Handy–Bessis bounds for the potential −2/r − 2r + 2r² (five dimensions, ℓ = 2)

A particle in five dimensions has H = p² + V(r), with V = −2/r − 2r + 2r² and ħ = 2m = 1. Its angular momentum is ℓ = 2. Bound the lowest level of this sector, E₀.

Bounds, including derived ones, are rounded outwards (lower ones down, upper ones up). Widths and widening factors come from the printed numbers, and keep two significant digits.

The reduced radial function u obeys −u″ + Uu = Eu, with U = 12r⁻² − 2r⁻¹ − 2r + 2r², and vanishes at the origin like r⁴. The lowest state has no node, so μₜ = ∫rᵗ Gu dr, with G = r⁴, are the moments of a positive measure. For a test function Gh, (H − E)Gh = GR with
  R = −h″ − 8r⁻¹h′ + (2r² − 2r − 2r⁻¹ − E)h.
At E = E₀, ∫GRu dr = 0. Taking h = rᵗ gives
  2μₜ₊₂ − 2μₜ₊₁ − Eμₜ − 2μₜ₋₁ − t(t + 7)μₜ₋₂ = 0
With μ₀ = 1, in terms of E, μ₁ and μ₋₁,
  μ₂ = 0.5E + μ₁ + μ₋₁
  μ₃ = 1 + 0.5E + μ₁ + 0.5Eμ₁ + 5μ₋₁
  μ₄ = 10 + 0.5E + 0.25E² + 2μ₁ + Eμ₁ + 5μ₋₁ + 0.5Eμ₋₁
  μ₅ = 10 + 1.5E + 0.5E² + 18μ₁ + 1.5Eμ₁ + 0.25E²μ₁ + 6μ₋₁ + 3Eμ₋₁

Their Hankel matrix must be positive, also when weighted by r⁻¹. For instance,
  μ₂ − μ₁² = 0.5E + μ₁ + μ₋₁ − μ₁² ≥ 0
  μ₁μ₃ − μ₂² = −0.25E² + μ₁ − 0.5Eμ₁ − Eμ₋₁ + 0.5Eμ₁² + 3μ₁μ₋₁ − μ₋₁² ≥ 0
Where that fails, some h has R > 0, which the integral above forbids at E₀. At E = 7.4,
  h = r⁴ − 14r³ + 74r² − 175r + 156.4
  h′ = 4r³ − 42r² + 148r − 175
  h″ = 12r² − 84r + 148
  R = 2r⁶ − 30r⁵ + 168.6r⁴ − 396.4r³ + 99.2r² + 1254.2r − 2139.36 + 1087.2r⁻¹
R is positive for r > 0, with minimum 0.23 at r ≈ 2.96. As h > 0 too, the local energy E + R/h exceeds E, and E₀ > 7.4 (Barta).
At E = 8.5,
  h = r⁶ − 17r⁵ + 114r⁴ − 370r³ + 544r² − 155.5r − 271.4
  h′ = 6r⁵ − 85r⁴ + 456r³ − 1110r² + 1088r − 155.5
  h″ = 30r⁴ − 340r³ + 1368r² − 2220r + 1088
  R = 2r⁸ − 36r⁷ + 253.5r⁶ − 825.5r⁵ + 815r⁴ + 2538r³ − 9131.8r² + 11876.55r − 7174.1 + 1786.8r⁻¹
R is positive for r > 0, with minimum 0.44 at r ≈ 3.13. Here h changes sign at r ≈ 2.97. Kept only where h < 0, so that hR < 0, the test function is a trial state of energy below E, so E₀ < 8.5.
The table has the best bounds found as more moments are used, each with an exactly checked h. Diagonalization guides the search for E. The interval's width is relative to the first excitation energy in this sector, E₁ − E₀ ≈ 5.14.

moments up to | matrix size | E₀ | width | seconds
r² | 2 | none | — | 0.02
r⁴ | 3 | ≥ 5.1 | — | 0.04
r⁶ | 4 | [7.59, 14.7] | 1.4 | 0.05
r⁸ | 5 | [7.64, 8.33] | 0.13 | 0.04
r¹⁰ | 6 | [7.87, 8.019] | 0.029 | 0.05
r¹² | 7 | [7.9715, 8.002] | 0.0059 | 0.06
r¹⁴ | 8 | [7.9723, 7.9790] | 0.0013 | 0.07
r¹⁶ | 9 | [7.9757, 7.97679] | 2.1×10⁻⁴ | 0.09
r²⁰ | 11 | [7.976398, 7.976441] | 8.4×10⁻⁶ | 0.1
r²⁴ | 13 | [7.97642766, 7.9764286] | 1.8×10⁻⁷ | 0.2

With moments up to r¹⁰: leaving out the matrix weighted by r⁻¹ widens the interval to [5.8, 35.5], by a factor of 200. Any positive factor may multiply both the measure and the test function, which changes the recursion. With moments up to r¹⁰, and factors scaled to the diagonalized state's size:

factor | E₀ | width
exp(−r) | [7.959, 8.010] | 0.0099
exp(−3r) | [7.966, 7.986] | 0.0039
exp(−6r) | [7.92, 8.007] | 0.017
exp(−0.3r²) | [7.9754, 7.9781] | 5.3×10⁻⁴
exp(−0.7r²) | [7.976411, 7.976446] | 6.8×10⁻⁶
exp(−2r²) | ≤ 8.8 | —

With the factor exp(−0.7r²),
  R = −h″ + (2.8r − 8r⁻¹)h′ + (0.04r² − 2r + 12.6 − 2r⁻¹ − E)h
  0.04μₜ₊₂ − 2μₜ₊₁ + [1.4(2t + 9) − E]μₜ − 2μₜ₋₁ − t(t + 7)μₜ₋₂ = 0
At E = 7.84,
  h = r⁶ − 28r⁵ + 310r⁴ − 1580r³ + 4300r² − 5600r + 5100
  h′ = 6r⁵ − 140r⁴ + 1240r³ − 4740r² + 8600r − 5600
  h″ = 30r⁴ − 560r³ + 3720r² − 9480r + 8600
  R = 0.04r⁸ − 3.12r⁷ + 89.96r⁶ − 1210.48r⁵ + 8257.6r⁴ − 28556.8r³ + 45472r² − 13736r − 41924 + 34600r⁻¹
R is positive for r > 0, with minimum 13 at r ≈ 1.63. Also h > 0, so E₀ > 7.84.
At E = 7.984,
  h = r⁴ − 2000r² + 2000r − 21100
  h′ = 4r³ − 4000r + 2000
  h″ = 12r² − 4000
  R = 0.04r⁶ − 2r⁵ − 64.184r⁴ + 4078r³ − 25320r² + 61032r − 65397.6 + 26200r⁻¹
R is positive for r > 0, with minimum 21 at r ≈ 2.04. Here h changes sign at r ≈ 44.3, so E₀ < 7.984.

moments up to | E₀ with this factor | width | seconds
r² | none | — | 0.02
r⁴ | [−4.9, 8.16] | 2.5 | 0.07
r⁶ | [2.5, 7.982] | 1.1 | 0.07
r⁸ | [7.87, 7.9771] | 0.021 | 0.08
r¹⁰ | [7.976411, 7.976446] | 6.8×10⁻⁶ | 0.06
r¹² | [7.9764268, 7.9764291] | 4.5×10⁻⁷ | 0.07
r¹⁴ | [7.97642777, 7.97642794] | 3.3×10⁻⁸ | 0.07

Perturbation theory about the Coulomb potential −24/r, whose lowest state is r⁴ exp(−3r), multiplies that state by 1 + h₁ + h₂ + …, with
  h₁ = (99r − 4r² − 4r³)/36
  h₂ = (411265r² − 42800r³ − 33120r⁴ + 1872r⁵ + 720r⁶)/116640
Its partial sums, of the terms as rounded, compare with the best bounds on E₀ as follows.

order | energy term | sum | (sum − nearer bound)/(E₁ − E₀)
0 and 1 | 9.5 | 9.500 | 0.30
2 | −3845/1296 ≈ −2.967 | 6.533 | −0.28
3 | ≈ 2.431 | 8.964 | 0.19
4 | ≈ −1.195 | 7.769 | −0.040
5 | ≈ −0.173 | 7.596 | −0.074
6 | ≈ −0.154 | 7.442 | −0.10

Let E* be the lowest level for ℓ = 3. With test functions r⁵ exp(−0.7r²) h,
  R = −h″ + (2.8r − 10r⁻¹)h′ + (0.04r² − 2r + 15.4 − 2r⁻¹ − E)h
  0.04μₜ₊₂ − 2μₜ₊₁ + [1.4(2t + 11) − E]μₜ − 2μₜ₋₁ − t(t + 9)μₜ₋₂ = 0
  μ₂ = −385 + 25E + 50μ₁ + 50μ₋₁
  μ₃ = −19200 + 1250E + 2045μ₁ + 25Eμ₁ + 2750μ₋₁
  μ₄ = −757325 + 39750E + 625E² + 76050μ₁ + 2500Eμ₁ + 111250μ₋₁ + 1250Eμ₋₁
At E = 10.5,
  h = r⁶ − 28r⁵ + 310r⁴ − 1500r³ + 3820r² − 4450r + 4500
  h′ = 6r⁵ − 140r⁴ + 1240r³ − 4500r² + 7640r − 4450
  h″ = 30r⁴ − 560r³ + 3720r² − 9000r + 7640
  R = 0.04r⁸ − 3.12r⁷ + 90.1r⁶ − 1211.2r⁵ + 8109.8r⁴ − 26428r³ + 36070r² + 3095r − 53090 + 35500r⁻¹
R is positive for r > 0, with minimum 2.8 at r ≈ 2.43. Also h > 0, so E* > 10.5.
At E = 10.8,
  h = r² − 40r − 100
  h′ = 2r − 40
  h″ = 2
  R = 0.04r⁴ − 3.6r³ + 86.2r² − 98r − 402 + 600r⁻¹
R is positive for r > 0, with minimum 14 at r ≈ 1.82. Here h changes sign at r ≈ 42.4, so E* < 10.8.
Moments up to r¹⁴ put E* in [10.54332797, 10.54332804], and E* − E₀ in [2.56690003, 2.56690027].